Ranking 4 shapes of H₆⁵⁺

Shape I: Sites 1–6 are fixed at (0,2,0), (1,0,1), (1,1,0), (1,3,0), (2,2,0) and (3,2,1), in units of 1.1/√2.
Shape II: Sites 1–6 are fixed at (0,0,0), (0,1,1), (1,0,1), (1,1,0), (1,1,2) and (2,2,2), in units of 1.1/√2.
Shape III: Sites 1–6 are fixed at (0,1,1), (1,0,1), (1,1,0), (1,1,2), (2,1,1) and (3,2,1), in units of 1.1/√2.
Shape IV: Sites 1–6 are fixed at (0,0,1), (1,1,1), (1,2,0), (1,2,2), (2,2,1) and (3,3,1), in units of 1.1/√2.
Each site holds a proton. An electron in ℝ³ has H = −½Δ − Σ Zᵢ/rᵢ in atomic units, Zᵢ being the 6 charges and rᵢ its distances to them. How do I, II, III and IV rank by the ground energy E, and by E + U with the nuclear repulsion U?

Bounds are rounded outwards (lower ones down, upper ones up). Differences and the percentage come from the printed bounds.

First, each one's point group, its repulsion, and the upper bound from an atomic orbital exp(−Zᵢrᵢ) on the best site:
I (Cs): U = 6/1.1 + 2/√2.42 + 4/√3.63 + 1/2.2 + 2/√6.05 is in [10.1073, 10.1074]. Site 3 feels the potential 3/1.1 + 1/1.56 + 1/1.91 ≈ 3.89, and gives E ≤ −3.65.
II (Cs): U = 9/1.1 + 1/√2.42 + 4/√3.63 + 1/√7.26 is in [11.2952, 11.2953]. Site 2 feels the potential 4/1.1 + 1/1.91 ≈ 4.16, and gives E ≤ −3.78.
III (Cs): U = 9/1.1 + 2/√2.42 + 2/√3.63 + 1/2.2 + 1/√6.05 is in [11.3782, 11.3783]. Site 5 feels the potential 4/1.1 + 1/1.56 ≈ 4.28, and gives E ≤ −3.85.
IV (C₂v): U = 7/1.1 + 1/√2.42 + 4/√3.63 + 2/2.2 + 1/3.3 is in [10.3180, 10.3181]. Site 2 feels the potential 4/1.1 + 1/2.2 ≈ 4.09, and gives E ≤ −3.72.

By Lieb's monotonicity theorem, E can't fall if none of the 15 distances shrinks.
E(III) ≤ E(I): going from one to the other stretches R₁₂ from 1.1 to 1.91, R₂₄ from 1.1 to 2.46 and R₂₅ from 1.1 to 1.91.
E(III) ≤ E(IV): going from one to the other stretches R₁₃ from 1.1 to 1.91, R₁₄ from 1.1 to 1.91, R₁₅ from 1.56 to 2.2 and R₁₆ from 2.46 to 3.3.

Write E = −k²/2. Relative to −½Δ + k²/2, each k/rᵢ has the eigenvalue 1/n on the nth shell of Sturmians (hydrogen orbitals with exponent k) about its site. Raising these to 1/(N+1) past shell N can only strengthen the attraction, and dropping them only weaken it, so finite matrices enclose E (Birman–Schwinger). The table has these enclosures, and how many of the 6 pairs they order.
N | I | II | III | IV | by E | by E+U | time
2 | [−4.80, −3.27] | [−5.16, −3.76] | [−5.18, −3.81] | [−4.93, −3.39] | 0 | 0 | 60 ms
4 | [−4.48, −4.34] | [−4.89, −4.75] | [−4.93, −4.80] | [−4.61, −4.43] | 4 | 4 | 70 ms
6 | [−4.454, −4.428] | [−4.871, −4.846] | [−4.910, −4.886] | [−4.580, −4.552] | 6 | 6 | 0.2 s
8 | [−4.449, −4.438] | [−4.8665, −4.8568] | [−4.9054, −4.8958] | [−4.575, −4.563] | 6 | 6 | 0.7 s
10 | [−4.4471, −4.4411] | [−4.8649, −4.8595] | [−4.9039, −4.8985] | [−4.5730, −4.5667] | 6 | 6 | 3.2 s

With the best bounds above, the differences in E are II − III in [0.033, 0.045], IV − II in [0.286, 0.299] and I − IV in [0.119, 0.132]. So III < II < IV < I. The widest enclosure is 1.4% of the least difference between III and I, 0.4514. The differences in E + U are IV − I in [0.078, 0.092], II − IV in [0.678, 0.691] and III − II in [0.038, 0.050]. So I < IV < II < III.